Charge transfer with four strictly correlated electrons on 9 sites of a honeycomb lattice

A finite lattice model has four electrons, at most one per site. Along two unit vectors at 60°, the sites are A (0,0), B (2,0), C (3,0), D (0,1), E (1,1), F (3,1), G (1,2), H (2,2), J (0,3):

  A   B C
   D E   F
      G H
     J

The Coulomb pair energy 120/r is rounded to w = 120, 69, 60, 45, 40, 35, 33 at squared distances r² = 1, 3, 4, 7, 9, 12, 13. For 0 ≤ x ≤ 0.75 the mean occupations are ρ = A 0.35, B 0.4, C 0.45, D 0.55, E 0.45, F 0.75 − x, G x, H 0.05 + x, J 1 − x. A plan is a mixture of configurations (lists of occupied sites) with these means, and V(x) is the least mean repulsion of any plan.

The pair energies are
   B   C   D   E   F   G   H   J
A 60  40 120  69  33  45  35  40
B    120  69 120  69  69  60  45
C         45  69 120  60  69  40
D            120  40  69  45  60
E                 60 120  69  69
F                     69 120  45
G                        120 120
H                             69

Lower bounds. For a potential u on the sites, let c be the least of repulsion minus summed u over the 126 configurations. Averaging over a plan gives V(x) ≥ c + Σ u_i ρ_i(x), a line of slope u_G + u_H − u_F − u_J. Each u below is optimal at the stated x, and a configuration that attains c is in brackets.
1. At x = 0, u = (0, 65, 87, 36, 89, 76, 107, 54, 54) has c = 345 − 248 = 97 (ABFG) and Σuρ = 238.7 + 31x, so V ≥ 335.7 + 31x.
2. At x = 0.75, u = (0, 58, 34, 43, 104, 19, 130, 66, 46) has c = 389 − 254 = 135 (ABGH) and Σuρ = 172.5 + 131x, so V ≥ 307.5 + 131x.
3. Lines 1 and 2 cross at x ≈ 0.28, where u = (0, 69, 49, 40, 97, 38, 115, 58, 58) has c = 345 − 222 = 123 (ABFG) and Σuρ = 204.7 + 77x, so V ≥ 327.7 + 77x.
4. Lines 1 and 3 cross at x ≈ 0.17, where u = (0, 69, 87, 40, 97, 76, 115, 58, 58) has c = 345 − 260 = 85 (ABFG) and Σuρ = 250.3 + 39x, so V ≥ 335.3 + 39x.
5. Lines 2 and 3 cross at x ≈ 0.37, where u = (0, 54, 34, 49, 106, 23, 124, 58, 52) has c = 327 − 192 = 135 (ACEJ) and Σuρ = 183.7 + 107x, so V ≥ 318.7 + 107x.
6. Lines 2 and 5 cross at x ≈ 0.47, where u = (0, 54, 34, 40, 97, 19, 110, 58, 34) has c = 345 − 183 = 162 (ABFG) and Σuρ = 153.7 + 115x, so V ≥ 315.7 + 115x.
7. Lines 2 and 6 cross at x ≈ 0.51, where u = (0, 54, 34, 40, 97, 19, 114, 62, 34) has c = 345 − 187 = 158 (ABFG) and Σuρ = 153.9 + 123x, so V ≥ 311.9 + 123x.

Upper bounds. At both ends, and wherever the highest line changes, a plan attains it:
x = 0: 0.4 BDFJ + 0.2 ACEJ + 0.15 AEFJ + 0.1 CDFJ + 0.1 CEFJ + 0.05 CDHJ costs 0.4·328 + 0.2·327 + 0.15·316 + 0.1·350 + 0.1·403 + 0.05·328 = 335.7.
Lines 1 and 4, x = 0.4/8 = 0.05: 0.4 BDFJ + 0.2 ACEJ + 0.15 AEFJ + 0.1 CDHJ + 0.1 CEFJ + 0.05 CDFG costs 0.4·328 + 0.2·327 + 0.15·316 + 0.1·328 + 0.1·403 + 0.05·403 = 337.25.
Lines 4 and 3, x = 7.6/38 = 0.2: 0.2 ACEJ + 0.2 BDFG + 0.2 BDFJ + 0.15 AEFJ + 0.15 CDHJ + 0.1 CEHJ costs 0.2·327 + 0.2·385 + 0.2·328 + 0.15·316 + 0.15·328 + 0.1·385 = 343.1.
Lines 3 and 5, x = 9/30 = 0.3: 0.3 BDFG + 0.2 ACEJ + 0.15 AEFJ + 0.15 CDHJ + 0.1 BDHJ + 0.1 CEHJ costs 0.3·385 + 0.2·327 + 0.15·316 + 0.15·328 + 0.1·348 + 0.1·385 = 350.8.
Lines 5 and 6, x = 3/8 = 0.375: 0.375 BDFG + 0.2 ACEJ + 0.15 AEHJ + 0.15 CDHJ + 0.1 CEHJ + 0.025 BDHJ costs 0.375·385 + 0.2·327 + 0.15·351 + 0.15·328 + 0.1·385 + 0.025·348 = 358.825.
Lines 6 and 7, x = 3.8/8 = 0.475: 0.275 BDFG + 0.2 ACEG + 0.15 AEHJ + 0.15 CDHJ + 0.125 BDHJ + 0.1 CEHJ costs 0.275·385 + 0.2·403 + 0.15·351 + 0.15·328 + 0.125·348 + 0.1·385 = 370.325.
Lines 7 and 2, x = 4.4/8 = 0.55: 0.2 ACEG + 0.2 BDFG + 0.2 BDHJ + 0.15 AEHJ + 0.15 CDGH + 0.1 CEHJ costs 0.2·403 + 0.2·385 + 0.2·348 + 0.15·351 + 0.15·408 + 0.1·385 = 379.55.
x = 0.75: 0.4 BDGH + 0.2 ACEG + 0.15 AEHJ + 0.15 CDGH + 0.1 CEHJ costs 0.4·432 + 0.2·403 + 0.15·351 + 0.15·408 + 0.1·385 = 405.75.
Mixing neighbouring plans attains it in between, so V is exact throughout. Its greatest sag below its end-to-end chord is 12.92, and relative to that the largest gap was 38% with 2 lines, 17% with 3 or 4, 5.7% with 5 and 2.3% with 6.

At a kink two potentials are optimal, so their difference stops a combination of counts n from fluctuating:
x | slope | in every optimal plan
0.05 | 31 → 39 | n(EG) − n(ACF) = −1
0.2 | 39 → 77 | n(CF) = 1
0.3 | 77 → 107 | 8n(DEG) + 5n(AH) + 3n(J) = 16, and also n(BCFJ) = 2
0.375 | 107 → 115 | 18n(J) + 14n(G) + 9n(DE) + 4n(F) = 27, and also n(FJ) = 1
0.475 | 115 → 123 | n(GH) = 1
0.55 | 123 → 131 | 16n(G) + 12n(J) + 7n(E) + 4n(BH) + 3n(D) = 23, and also n(BEGH) = 2
For any bias b between 39 and 77, V(x) − bx is least at x = 0.2.